Periodic minorants for the fluxonium potential 0.125φ² − 6 cos φ + 3 cos 2φ

A Josephson junction shunted by an inductor, at zero flux, has H = 4n² + V in units of its charging energy, with V = 0.125φ² − 6 cos φ + 3 cos 2φ. Here n = −i d/dφ, and φ runs over the whole line. Bound the two lowest levels, E₀ and E₁.

Bounds, including those on π² and E₁ − E₀, are rounded outwards (lower ones down, upper ones up). Gaps come from the printed numbers.

Replacing the cosines by −9 leaves an oscillator of frequency √2, so E₀ ≥ −8.30 and E₁ ≥ −6.88. To do better, take a whole number M, put z = cos(φ/M), and keep the first J of the positive terms in φ² = M²[2(1 − z) + (1/3)(1 − z)² + (4/45)(1 − z)³ + …], for |φ| ≤ πM. Neumann cuts at ±πM only lower the levels, so in each parity the lesser of the inner level and the least V outside is a lower bound. With M = 4, V > 10.6 outside, as π² > 9.8, and J = 1 gives V ≥ 384z⁸ − 768z⁶ + 432z⁴ − 48z² − 4z + 1 inside. The inner problem's lowest even and odd states ψ have the sign of a factor G, so μₜ = ∫zᵗGψ dφ are moments of a positive measure (Handy and Bessis). Write (H − E)Gh(z) = GR, with primes for d/dz. Then ∫GRψ dφ = 0 is their recursion.
For E₀, with G = 1 and μ₀ = 1:
  R = (0.25z² − 0.25)h″ + 0.25zh′ + (384z⁸ − 768z⁶ + 432z⁴ − 48z² − 4z + 1 − E)h
  384μₜ₊₈ − 768μₜ₊₆ + 432μₜ₊₄ − 48μₜ₊₂ − 4μₜ₊₁ + [0.25(t² + 4) − E]μₜ − 0.25t(t − 1)μₜ₋₂ = 0
  μ₈ = (−1 + E + 4μ₁ + 48μ₂ − 432μ₄ + 768μ₆)/384
  μ₉ = (−5μ₁ + 4Eμ₁ + 16μ₂ + 192μ₃ − 1728μ₅ + 3072μ₇)/1536
  μ₁₀ = (−3 + 4E + 16μ₁ + 188μ₂ + 2Eμ₂ + 8μ₃ − 1632μ₄ + 2208μ₆)/768
At E = −3,
  h = −z⁸ − 100z⁶ + 160z⁵ + 40z⁴ − 150z³ + 70z² − 34z + 17.9
  h′ = −8z⁷ − 600z⁵ + 800z⁴ + 160z³ − 450z² + 140z − 34
  h″ = −56z⁶ − 3000z⁴ + 3200z³ + 480z² − 900z + 140
  R = −384z¹⁶ − 37632z¹⁴ + 61440z¹³ + 91728z¹² − 180480z¹¹ − 46992z¹⁰ + 171268z⁹ − 24826.4z⁸ − 45968z⁷ + 12646.8z⁶ − 6008z⁵ + 6042.8z⁴ − 385.5z³ − 493.2z² + 8.9z + 36.6
R is positive for −1 < z < 1, with minimum 0.016 at z ≈ 0.973. As h > 0 too, the local energy E + R/h exceeds E, and E₀ > −3 (Barta).
For E₁, with G = sin(φ/8) and μ₀ = 1:
  R = (0.25z² − 0.25)h″ + (0.5z + 0.25)h′ + (384z⁸ − 768z⁶ + 432z⁴ − 48z² − 4z + 1.0625 − E)h
  384μₜ₊₈ − 768μₜ₊₆ + 432μₜ₊₄ − 48μₜ₊₂ − 4μₜ₊₁ + [0.0625(4t² + 4t + 17) − E]μₜ + 0.25tμₜ₋₁ − 0.25t(t − 1)μₜ₋₂ = 0
  μ₈ = (−17 + 16E + 64μ₁ + 768μ₂ − 6912μ₄ + 12288μ₆)/6144
  μ₉ = (−4 − 25μ₁ + 16Eμ₁ + 64μ₂ + 768μ₃ − 6912μ₅ + 12288μ₇)/6144
  μ₁₀ = (−26 + 32E + 120μ₁ + 1495μ₂ + 16Eμ₂ + 64μ₃ − 13056μ₄ + 17664μ₆)/6144
At E = −1,
  h = z⁴ − 0.6z³ − 0.6z² + 0.1z + 0.26
  h′ = 4z³ − 1.8z² − 1.2z + 0.1
  h″ = 12z² − 3.6z − 1.2
  R = 384z¹² − 230.4z¹¹ − 998.4z¹⁰ + 499.2z⁹ + 992.64z⁸ − 336z⁷ − 506.88z⁶ + 68z⁵ + 150.5825z⁴ − 4.4375z³ − 18.4675z² − 0.18375z + 0.86125
R is positive for −1 < z < 1, with minimum 0.028 at z ≈ 0.318. Also h > 0, so E₁ > −1.

The table has the best bounds found for other M and J too, each with an exactly checked h. Diagonalization guides the choice of M, E and the highest moment, and the times leave out the lower orders run first. The gap is from E₀'s lower bound to its best upper bound, which is given below, relative to E₁ − E₀ ≈ 3.99.

M | J | highest moment in either parity | E₀ ≥ | E₁ ≥ | gap | seconds
4 | 1 | 40 | −2.1680 | 1.43 | 4.3×10⁻⁴ | 2
4 | 2 | 48 | −2.166364 | 1.790 | 1.6×10⁻⁵ | 3
5 | 1 | 48 | −2.1674 | 1.65 | 2.8×10⁻⁴ | 3
5 | 3 | 56 | −2.1663004 | 1.8198 | 4.0×10⁻⁷ | 6
6 | 4 | 64 | −2.166298892 | 1.82170 | 1.9×10⁻⁸ | 14
7 | 8 | 80 | −2.1662988195 | 1.82184602 | 1.1×10⁻⁹ | 33

For M = 5 and J = 3 the potential is (110592z¹⁰ − 276480z⁸ + 241920z⁶ − 6912z⁵ − 86400z⁴ + 8620z³ + 10935z² − 2820z + 329)/72. Moments up to z¹², z¹⁶, z²⁰, z²⁴, z³², z⁴⁰, z⁴⁸ and z⁵⁶ give E₀ ≥ −3.6, −3.07, −2.42, −2.202, −2.1690, −2.16643, −2.1663020 and −2.1663004.

From above, a Gaussian of variance v, and φ times it, have the energies
  1/v + 0.125v − 6 exp(−0.5v) + 3 exp(−2v)
  3/v + 0.375v − 6(1 − v) exp(−0.5v) + 3(1 − 4v) exp(−2v)

oscillator states of each parity | v | E₀ ≤ | E₁ ≤
1 | 0.8 | −2.06 | 1.914
4 | 0.6 | −2.16549 | 1.873
12 | 0.8 | −2.16629865 | 1.82207
45 | 1 | −2.1662988151 | 1.82184615

So the best bounds put the transition energy E₁ − E₀ in [3.988144835, 3.988144970].